Ground-state conditions that use the Hamiltonian: 6 electrons in 6 orbitals of ScH₃

ScH₃, trigonal planar at the metal. It lies in the xz plane. Bond lengths in Å: Sc–H2, Sc–H3, Sc–H4 1.78. We keep 6 electrons in 6 atom-centred combinations of RHF/def2-SVP orbitals, and freeze the other 18. They are 1 = sd(Sc→H2), 2 = s(H2), 3 = sd(Sc→H3), 4 = s(H3), 5 = sd(Sc→H4), 6 = s(H4).

H = Σ h_pq E_pq + ½ Σ (pq|rs)(E_pq E_rs − δ_qr E_ps), where E_pq = a_p†a_q + b_p†b_q, and a and b annihilate up and down electrons. Our bounds are for this finite model, defined by these rounded integrals, with h_pq = h_qp, (pq|rs) = (qp|rs) = (rs|pq) and all others zero. Repulsion integrals under 6 were replaced by their mean field. All energies are in millihartree.
h11 = −1643, h22 = −1641, h33 = −1643, h44 = −1640, h55 = −1643, h66 = −1640, h12 = −143, h13 = 128, h14 = −44, h15 = 128, h16 = −44, h23 = −44, h24 = 14, h25 = −44, h26 = 14, h34 = −143, h35 = 128, h36 = −44, h45 = −44, h46 = 14, h56 = −143
(11|11) = 465, (11|22) = 298, (11|33) = 433, (11|44) = 271, (11|55) = 433, (11|66) = 271, (22|22) = 632, (22|33) = 271, (22|44) = 184, (22|55) = 271, (22|66) = 184, (33|33) = 465, (33|44) = 298, (33|55) = 433, (33|66) = 271, (44|44) = 632, (44|55) = 271, (44|66) = 184, (55|55) = 465, (55|66) = 298, (66|66) = 632
(12|12) = 16, (13|13) = 26, (15|15) = 26, (34|34) = 16, (35|35) = 26, (56|56) = 16
(11|12) = −11, (11|13) = −57, (11|14) = 8, (11|15) = −57, (11|16) = 8, (11|34) = −10, (11|35) = −61, (11|56) = −10, (22|12) = 30, (22|13) = −12, (22|14) = −7, (22|15) = −12, (22|16) = −7, (22|24) = 15, (22|26) = 15, (22|34) = −16, (22|35) = −21, (22|56) = −16, (33|12) = −10, (33|13) = −57, (33|15) = −61, (33|23) = 8, (33|34) = −11, (33|35) = −57, (33|36) = 8, (33|56) = −10, (44|12) = −16, (44|13) = −12, (44|15) = −21, (44|23) = −8, (44|24) = 15, (44|34) = 30, (44|35) = −12, (44|36) = −8, (44|46) = 15, (44|56) = −16, (55|12) = −10, (55|13) = −61, (55|15) = −57, (55|25) = 8, (55|34) = −10, (55|35) = −57, (55|45) = 8, (55|56) = −11, (66|12) = −16, (66|13) = −21, (66|15) = −12, (66|25) = −8, (66|26) = 15, (66|34) = −16, (66|35) = −12, (66|45) = −8, (66|46) = 15, (66|56) = 30
(13|15) = 11, (13|35) = 11, (15|35) = 11

We want to raise a lower bound on the energy E of the lowest singlet by using that it is an eigenstate, and not just any state. The variational 2-RDM (two-electron reduced density matrix) lower bound, or bootstrap, is a semidefinite program. Its unknowns are the one- and two-body moments (expectation values), and it minimizes ⟨H⟩ under conditions that the true state meets. The moments that it finds, the minimizer, need not be those of any state. They can be taken real, and averaged over spin rotations. They obey the sum rules ⟨N⟩ = 6, ⟨E_pq N⟩ = 6⟨E_pq⟩ and ⟨S²⟩ = 0, with ⟨b_p†a_q S₊⟩ = 0 since S₊ = Σ a_p†b_p annihilates a singlet. The usual conditions are ⟨O†O⟩ ≥ 0 for every O that removes two electrons (the P condition), adds two (Q) or moves one (G), and each splits into a singlet and a triplet block by the spin of O. We first tried the removal, attachment and spin-flip conditions below on top of P, Q and G, with thresholds just under the exact ones, but together they closed under 1% of the gap. So, to give them more to do, we start with Q alone. At each step we try further conditions, going on to larger ones, up to a limit, if none gains much. We shortlist them by their results, and from that list keep the cheapest that gains at least half as much as the best.

For orbital 1, say, α1 = a1†a1, β1 = b1†b1, α1′ = 1 − α1, n1 = E11, m1 = 2 − n1, q1 = n1 − 1, S1 is its spin, and s1 projects on single occupation. A configuration lists the number of electrons in each orbital. The upper bound comes from a trial state, here the lowest singlet eigenvector, at −6549.289. Its main configurations, with their weights rounded down, are 020211 11.3%, 021102 11.3%, 110202 11.3%, 020202 11.0%, 021111 9.9%, 110211 9.9%. Numbers are computed in floating point unless they are called proved. Proved bounds are rounded outwards. Unproved energies and gains can be off by 1 in their last digit, as we round them so that they add up. Working uses the printed numbers, an expectation value given without working uses the unrounded moments, and a 0 may be a small number rounded.

If O takes the state into sectors whose energies are all at least E + Δ, then ⟨O†[H, O]⟩ ≥ Δ⟨O†O⟩. With O a combination of single annihilators (removal) or creators (attachment), this is a matrix condition on the two-body moments, as in the extended Koopmans theorem. For spin flips, O is a combination of the a_p†b_q, and we add the same inequality for O†, which cancels the three-body terms.

We need proved thresholds Δ. The trial state proves E ≤ −6549.288, and P, Q and G prove these bounds on the neighbouring sectors, all rounded outwards.
Removing an electron gives a doublet, at least −6184.120. So removal energies are at least −6184.120 − (−6549.288) ≥ 365.
Adding an electron gives a doublet, at least −6387.621. So attachment energies are at least −6387.621 − (−6549.288) ≥ 161.
Flipping a spin gives a triplet, at least −6398.707. So spin-flip energies are at least −6398.707 − (−6549.288) ≥ 150.

Step 1. Q alone gives −7283.230, which leaves a gap of 733.941. We show a few of the moments, rounded, in units of 10⁻³. We mostly pick ones that differ a lot from the trial state's, or that a test below depends on.
moment | meaning | trial state | minimizer
q4q6 | excess electrons in s(H3) times excess electrons in s(H4) | 190 | −34
S1·S3 | spin correlation of sd(Sc→H2) and sd(Sc→H3) | −3 | 133
S1·S5 | spin correlation of sd(Sc→H2) and sd(Sc→H4) | −3 | 133
E31 | an electron from sd(Sc→H2) to sd(Sc→H3) | 132 | 31
E64n6 | an electron from s(H3) to s(H4), times electrons in s(H4) | −100 | −487
E31E51 | electrons from sd(Sc→H2) to sd(Sc→H3) and from sd(Sc→H2) to sd(Sc→H4) | 7 | −664
E51E53 | electrons from sd(Sc→H2) to sd(Sc→H4) and from sd(Sc→H3) to sd(Sc→H4) | 7 | −611
Against the trial state, the minimizer changes the terms of H that move no electrons by −92.45. Among the others, it saves most on moving an electron from sd(Sc→H2) to sd(Sc→H3) (−125.29), then an electron from sd(Sc→H2) to sd(Sc→H4) (−125.29), then an electron from sd(Sc→H3) to sd(Sc→H4) (−123.84).

The largest Δ at which each condition holds in the trial state is 409 for removal, 186 for attachment and 244 for spin flips, and in the minimizer 357, 298 and −18. That leaves out the eigenvectors of the right-hand side's matrix with eigenvalues under 0.0001.

At each step we search separately for broken removal, attachment and spin-flip inequalities, and reserve up to two numbered tests for them in this step, and up to one in each later step, even if other kinds of test promise more. To find the other numbered tests, we scan thousands of simple inequalities at the minimizer, and pick a few that it breaks, favouring short ones with a large estimated gain.

(1) This tests the energy of flipping a spin in sd(Sc→H2), sd(Sc→H3) and sd(Sc→H4), with O = a1†b5 + a3†b1 + a5†b3. We write out the commutator's largest terms, with the moments as plain numbers, and add the others last.
⟨[O†, [H, O]]⟩ = ⟨(622/3) E21 + (622/3) E65 + (622/3) E43 − 70.5 + 77 E31E51 + 77 E51E53 + 77 E13E53 + …⟩ = (622/3)(0.6617) + (622/3)(0.6522) + (622/3)(0.6522) − 70.5 + 77(−0.6636) + 77(−0.6106) + 77(−0.6106) + 190.2 ≈ 382.21
⟨O†O + OO†⟩ = ⟨3/2 − ½ q1q3 − ½ q1q5 − ½ q3q5 + ⅔ S1·S3 + ⅔ S1·S5 + ⅔ S3·S5 − 2 E31E51 − 2 E51E53 − 2 E13E53⟩ = 5.791
With Δ = 150, ⟨[O†, [H, O]]⟩ − Δ⟨O†O + OO†⟩ = 382.21 − 150(5.791) = −486.44, which is impossible. The trial state gives 284.75. Mixing in 486.44/771.19 ≈ 63% of the trial state would repair it, so alone it can close at most that much of the gap.

(2) This tests the energy of removing an electron from s(H3) and s(H4), with O = −b4 + b6.
⟨O†[H, O]⟩ = ⟨378 E64n6 + 308.5 s4 + 308.5 s6 − 155.5 − 271 q1 − 252 E64 − 280.5 q5 + …⟩ = 378(−0.487) + 308.5(0.5224) + 308.5(0.5224) − 155.5 − 271(−0.5146) − 252(−0.496) − 280.5(−0.4314) + 335.16 ≈ 703.35
⟨O†O⟩ = ⟨1 + ½ q4 + ½ q6 − E64⟩ = 1.9546
With Δ = 365, ⟨O†[H, O]⟩ − Δ⟨O†O⟩ = 703.35 − 365(1.9546) ≈ −10.08, which is impossible. The trial state gives 83.31. So alone it can close at most 10.08/93.39 ≈ 11% of the gap.

(3) X = q2 + q4 + q6 − 1, the electrons in s(H2), s(H3) and s(H4) less 4, takes integer values, so X² ≥ X.
⟨X⟩ = ⟨q2 + q4 + q6 − 1⟩ = 460 + 459 + 459 − 1000 = 378
⟨X²⟩ = ⟨4 − 2 q2 − 2 q4 − 2 q6 − s2 − s4 − s6 + 2 q2q4 + 2 q2q6 + 2 q4q6⟩ = 4000 − 2(460) − 2(459) − 2(459) − 519 − 522 − 522 + 2(−32) + 2(−32) + 2(−34) = −515
⟨½X(X − 1)⟩ = ½(−515) − ½(378) = −446.5, which is impossible. The trial state gives 327.

We can ask that a few orbitals have a positive reduced density matrix, with only the electron numbers and spins that the other orbitals can complete. Its higher moments are new unknowns, shared with any other condition on those orbitals.
A condition's cost is its number of Lagrange multipliers: one for an equation or inequality, and r(r + 1)/2 for each spin block with r rows, which makes 2034 for P, Q and G. Its least eigenvalue is that of its matrix at the current minimizer, in the moments' units, with a row for each distinct product of operators. Its gain is the rise in the bound when we add it and solve again. A density matrix has a row for each allowed state. Higher moments are chosen to make the least eigenvalue as large as possible, even where kept conditions share them.
To search for good orbitals for a type of condition, we estimate the gains of many choices, solve with up to three of the most promising, and list the best. Other candidates may just take the orbitals of a numbered test. In all we solve with 14 conditions, and list 12.
condition | cost | least eigenvalue | gain
(1) alone | 1 | – | 86.652
(2) alone | 1 | – | 0.384
density matrix of {1,3} | 15 | −126 | 12.046
(3) for every choice of orbitals | 20 | – | 27.660
removal energies ≥ 365 | 21 | – | 6.869
attachment energies ≥ 161 | 21 | – | 0.000
density matrix of {2,4,6} | 105 | −33 | 56.555
triplet P | 120 | −500 | 462.659
singlet P | 231 | −1981 | 601.666
singlet G | 666 | −4170 | 726.295
triplet G | 666 | −1577 | 699.523
spin-flip energies ≥ 150 | 666 | – | 553.716
We keep triplet P, and the gap falls to 271.282.

Step 2.
moment | meaning | trial state | minimizer
s1 | sd(Sc→H2) singly occupied | 444 | 1023
s3 | sd(Sc→H3) singly occupied | 446 | 1013
q5q6 | excess electrons in sd(Sc→H4) times excess electrons in s(H4) | −529 | −864
S5·S6 | spin correlation of sd(Sc→H4) and s(H4) | −318 | −10
E31 | an electron from sd(Sc→H2) to sd(Sc→H3) | 132 | 172

(4) This tests the energy of flipping a spin in sd(Sc→H2), sd(Sc→H3), sd(Sc→H4) and s(H4), with O = a1†b3 + 2 a5†b5 + 2 a6†b6.
⟨[O†, [H, O]]⟩ = ⟨(311/3) E21 + (311/3) E43 + 142.5 E51n5 + 142.5 E53n5 + (961/6) E51q3 + (961/6) E53q1 + 70.5 E51q4 + …⟩ = (311/3)(0.8087) + (311/3)(0.8075) + 142.5(0.3977) + 142.5(0.3951) + (961/6)(−0.2651) + (961/6)(−0.2651) + 70.5(−0.5255) + 266.11 ≈ 424.66
⟨O†O + OO†⟩ = ⟨½ + 4 s5 + 4 s6 − ½ q1q3 + ⅔ S1·S3 + (32/3) S5·S6 − (8/3) E31 − (4/3) E31q5 − (4/3) E31q6 − (8/3) E51E35 − (8/3) E61E36⟩ = 9.8088
With Δ = 150, ⟨[O†, [H, O]]⟩ − Δ⟨O†O + OO†⟩ = 424.66 − 150(9.8088) = −1046.66, which is impossible. The trial state gives 151.32.

(5) X = q5 + 2 q6 takes integer values, so X² ≥ X.
⟨X⟩ = ⟨q5 + 2 q6⟩ = −337 + 2(337) = 337
⟨X²⟩ = ⟨5 − s5 − 4 s6 + 4 q5q6⟩ = 5000 − 1013 − 4(661) + 4(−864) = −2113
⟨½X(X − 1)⟩ = ½(−2113) − ½(337) = −1225, which is impossible. The trial state gives 91.

The stability condition is ⟨[O†, [H, O]]⟩ ≥ 0 for every combination O of the E_pq, which keeps N and S and so can't lower the energy.
We solve with 14 conditions, and list 12.
condition | cost | least eigenvalue | gain
(4) alone | 1 | – | 7.327
density matrix of {5,6} | 15 | −176 | 10.893
removal energies ≥ 365 | 21 | – | 37.675
attachment energies ≥ 161 | 21 | – | 0.000
(5) for every choice of orbitals | 30 | – | 35.167
density matrix of {1,3,5} | 105 | −59 | 159.036
density matrices of {1,3,5} and {1,5,6} | 210 | −69 | 177.079
singlet P | 231 | −999 | 243.445
singlet G | 666 | −1594 | 264.691
triplet G | 666 | −1361 | 245.269
spin-flip energies ≥ 150 | 666 | – | 168.794
stability condition | 666 | – | 0.000
The last addition has raised the gain of removal energies ≥ 365 from 6.869 to 37.675. We keep the density matrix of {1,3,5}, and the gap falls to 112.246.

Step 3.
moment | meaning | trial state | minimizer
s4 | s(H3) singly occupied | 449 | 644
q3q4 | excess electrons in sd(Sc→H3) times excess electrons in s(H3) | −529 | −720
S1·S2 | spin correlation of sd(Sc→H2) and s(H2) | −318 | −152
S3·S4 | spin correlation of sd(Sc→H3) and s(H3) | −318 | −152
E31 | an electron from sd(Sc→H2) to sd(Sc→H3) | 132 | 134

(6) This tests the energy of flipping a spin in sd(Sc→H3) and s(H3), with O = a3†b3 + a4†b4.
⟨[O†, [H, O]]⟩ = ⟨35 E53 + 57 E53n5 + 35 E31 + 57 E31n3 − 29 E64 − 29 E42 + 52 E32 + …⟩ = 35(0.1369) + 57(0.0831) + 35(0.1339) + 57(0.0806) − 29(−0.1445) − 29(−0.1419) + 52(0.0674) + 13.75 ≈ 44.37
⟨O†O + OO†⟩ = ⟨s3 + s4 + (8/3) S3·S4⟩ = 0.8128
With Δ = 150, ⟨[O†, [H, O]]⟩ − Δ⟨O†O + OO†⟩ = 44.37 − 150(0.8128) = −77.55, which is impossible. The trial state gives 15.69. So alone it can close at most 77.55/93.24 ≈ 83% of the gap.

Erdahl's T1 condition is ⟨O†O + OO†⟩ ≥ 0 for any sum O of products of three annihilators. The three-body terms cancel.
(7) This tests a diagonal element of T1 on sd(Sc→H3) and s(H3), with u = a3a4b4, writing (u,v) for ⟨u†v + vu†⟩.
(u,u) = ⟨α3α4β4 + α3′α4′β4′⟩ = ⟨1 − α3 − α4 − β4 + α3α4 + α3β4 + α4β4⟩ = 1000 − 331 − 669 − 669 + 20 + 121 + 347 = −181, which is impossible. The trial state gives 11.

Braces limit O to some orbitals.
We solve with 11 conditions, and list 9.
condition | cost | least eigenvalue | gain
(6) alone | 1 | – | 4.711
T1 on {3,4} | 3 | −361 | 11.478
attachment energies ≥ 161 | 21 | – | 0.000
removal energies ≥ 365 | 21 | – | 0.000
density matrix of {3,4,6} | 105 | −25 | 18.390
singlet P | 231 | −496 | 84.409
spin-flip energies ≥ 150 | 666 | – | 23.406
triplet G | 666 | −325 | 86.233
singlet G | 666 | −628 | 105.655
The last addition has cut the gain of removal energies ≥ 365 from 37.675 to 0.000. We keep singlet P, and the gap falls to 27.837.

Step 4.
moment | meaning | trial state | minimizer
q4 | excess electrons in s(H3) | 460 | 411
q6 | excess electrons in s(H4) | 460 | 411
S3·S4 | spin correlation of sd(Sc→H3) and s(H3) | −318 | −387
S5·S6 | spin correlation of sd(Sc→H4) and s(H4) | −318 | −387
E43 | an electron from sd(Sc→H3) to s(H3) | 845 | 863
Against the trial state, the minimizer changes the terms of H that move no electrons by −14.57. Among the others, it saves most on moving an electron from sd(Sc→H3) to s(H3) (−5.96), then an electron from sd(Sc→H4) to s(H4) (−5.96), then an electron from sd(Sc→H2) to s(H2) (−5.80).

(8) This tests the energy of adding an electron to s(H3) and s(H4), with O = a4† − a6†.
⟨O†[H, O]⟩ = ⟨−461.5 + 308.5 s4 + 308.5 s6 + 319 q6 + 319 q4 + 280.5 q3 + 280.5 q5 + …⟩ = −461.5 + 308.5(0.5187) + 308.5(0.5187) + 319(0.4114) + 319(0.4114) + 280.5(−0.4105) + 280.5(−0.4105) + 181.74 ≈ 72.46
⟨O†O⟩ = ⟨1 − ½ q4 − ½ q6 + E64⟩ = 0.4736
With Δ = 161, ⟨O†[H, O]⟩ − Δ⟨O†O⟩ = 72.46 − 161(0.4736) ≈ −3.79, which is impossible. The trial state gives 10.04. So alone it can close at most 3.79/13.83 ≈ 27% of the gap.

T2 is like T1, but for products of a creator followed by two annihilators.
(9) This tests the amplitude for moving an electron from sd(Sc→H2) to sd(Sc→H3) with the T2 operators u = b3†a3a4, v = b3†a1a4, w = b3†a4a6 and x = b4†a1a3.
(u,u) = ⟨α3β3′α4 + α3′β3α4′⟩ = ⟨β3 − α3β3 + α3α4 − β3α4⟩ = 1
(v,v) = ⟨α1β3′α4 + α1′β3α4′⟩ = ⟨β3 − α1β3 + α1α4 − β3α4⟩ = 197
(w,w) = ⟨β3′α4α6 + β3α4′α6′⟩ = ⟨β3 − β3α4 − β3α6 + α4α6⟩ = 269
(x,x) = ⟨α1α3β4′ + α1′α3′β4⟩ = ⟨β4 + α1α3 − α1β4 − α3β4⟩ = 269
(u,v) = ⟨−a3†a1β3 + a3†a1α4⟩ = 20
(u,w) = ⟨a6†a3β3 − a6†a3α4⟩ = −30
(u,x) = ⟨a4†b4†b3a1⟩ = 11
(v,w) = ⟨a6†a1β3 − a6†a1α4⟩ = 16
(v,x) = ⟨−a4†b4†b3a3⟩ = −115
(w,x) = 0
For O = 18u − 3v + 2w − 2x, (O,O) = 324(1) + 9(197) + 4(269) + 4(269) − 108(20) + 72(−30) − 72(11) − 12(16) + 12(−115) − 8(0) = −2435, which is impossible. The trial state gives 634. So alone it can close at most 2435/3069 ≈ 79% of the gap.

We solve with 12 conditions, and list 10.
condition | cost | least eigenvalue | gain
(8) alone | 1 | – | 0.102
(9) alone | 1 | – | 0.869
(9) with any coefficients | 10 | −7.1 | 0.881
attachment energies ≥ 161 | 21 | – | 0.205
removal energies ≥ 365 | 21 | – | 0.000
density matrix of {4,5,6} | 105 | −2.8 | 4.916
density matrices of {1,2,5} and {4,5,6} | 210 | −2.8 | 8.280
spin-flip energies ≥ 150 | 666 | – | 0.000
triplet G | 666 | −17 | 4.840
singlet G | 666 | −167 | 22.724
We keep singlet G, and the gap falls to 5.113.

Step 5. The unit is now 10⁻⁴.
moment | meaning | trial state | minimizer
S1·S3 | spin correlation of sd(Sc→H2) and sd(Sc→H3) | −33 | 42
S1·S5 | spin correlation of sd(Sc→H2) and sd(Sc→H4) | −33 | 42
S3·S4 | spin correlation of sd(Sc→H3) and s(H3) | −3179 | −3344
E64 | an electron from s(H3) to s(H4) | −1341 | −1363
E43m3 | an electron from sd(Sc→H3) to s(H3), times holes in sd(Sc→H3) | 6509 | 6535

(10) This tests the amplitude for moving an electron from sd(Sc→H3) to s(H4) with the T2 operators u = b3†a3a4, v = b4†a3a4, w = b3†a2a4 and x = b3†a4a6.
(u,u) = ⟨α3β3′α4 + α3′β3α4′⟩ = ⟨β3 − α3β3 + α3α4 − β3α4⟩ = 64
(v,v) = ⟨α3α4β4′ + α3′α4′β4⟩ = ⟨β4 + α3α4 − α3β4 − α4β4⟩ = 92
(w,w) = ⟨α2β3′α4 + α2′β3α4′⟩ = ⟨β3 − α2β3 + α2α4 − β3α4⟩ = 3606
(x,x) = ⟨β3′α4α6 + β3α4′α6′⟩ = ⟨β3 − β3α4 − β3α6 + α4α6⟩ = 3604
(u,v) = ⟨b4†b3 − b4†b3α3 − b4†b3α4⟩ = −15
(u,w) = ⟨−a3†a2β3 + a3†a2α4⟩ = 419
(u,x) = ⟨a6†a3β3 − a6†a3α4⟩ = −420
(v,w) = ⟨−a2†b4†b3a3⟩ = −159
(v,x) = ⟨a6†b4†b3a3⟩ = 158
(w,x) = ⟨a6†a2β3 − a6†a2α4⟩ = 264
For O = 8u − 2v − w + x, (O,O) = 64(64) + 4(92) + 3606 + 3604 − 32(−15) − 16(419) + 16(−420) + 4(−159) − 4(158) − 2(264) = −3066, which is impossible. The trial state gives 457.

Three sets in braces give the orbitals for each of O's three factors.
We solve with 10 conditions, and list 8.
condition | cost | least eigenvalue | gain
removal energies ≥ 365 | 21 | – | 0.000
attachment energies ≥ 161 | 21 | – | 0.000
T2 on {3,4}†{4}{2,3,6} | 99 | −47 | 0.772
density matrix of {3,4,5} | 105 | −3.1 | 0.777
density matrices of {1,2,3} and {3,4,5} | 210 | −3.1 | 1.143
density matrices of {1,2,5} and {4,5,6} | 210 | −3.0 | 1.138
spin-flip energies ≥ 150 | 666 | – | 0.000
triplet G | 666 | −98 | 2.039
We keep the density matrices of {1,2,3} and {3,4,5}, and the gap falls to 3.970.

How much does the threshold matter? The least spin-flip energy, from the sectors' lowest eigenvalues, is 243.6. We impose the spin-flip condition with several thresholds, valid or not.
Δ | bound at the start | with our other additions
50 | −6997.367 | −6553.259
150 | −6729.514 | −6553.259
249 | −6607.867 | −6553.135
294 | over 100 above the trial state | over 100 above the trial state
344 | over 100 above the trial state | over 100 above the trial state
From Δ = 294 on, a result lies above the trial state's −6549.289. So a threshold that is only guessed can give a false bound.

T2′ extends T2 by letting each of its two squares add its own single annihilators, on any of the same orbitals, to O.
Our five additions cost 1332. Leaving out each addition in turn would lose 0.447, 0.000, 1.040, 15.959 and 1.143. So the density matrix of {1,3,5} could now be dropped. For comparison, P, Q and G leave 3.074 alone, or 0.035 with all of T2′.

For the conditions that we kept, the Lagrange multipliers write H as a constant plus terms with nonnegative expectation values (a sum-of-squares certificate, too long to print). Rounding them and the trial state, checking in exact arithmetic and rounding the result outwards proves −6553.259 ≤ E ≤ −6549.288.
Evaluating the certificate in the trial state shows where the remaining gap is, rounded so as to add up: 0.807 in Q, 0.716 in triplet P, 0.523 in singlet P, 1.448 in singlet G and 0.476 in the density matrices of {1,2,3} and {3,4,5}. The other condition has under 0.001.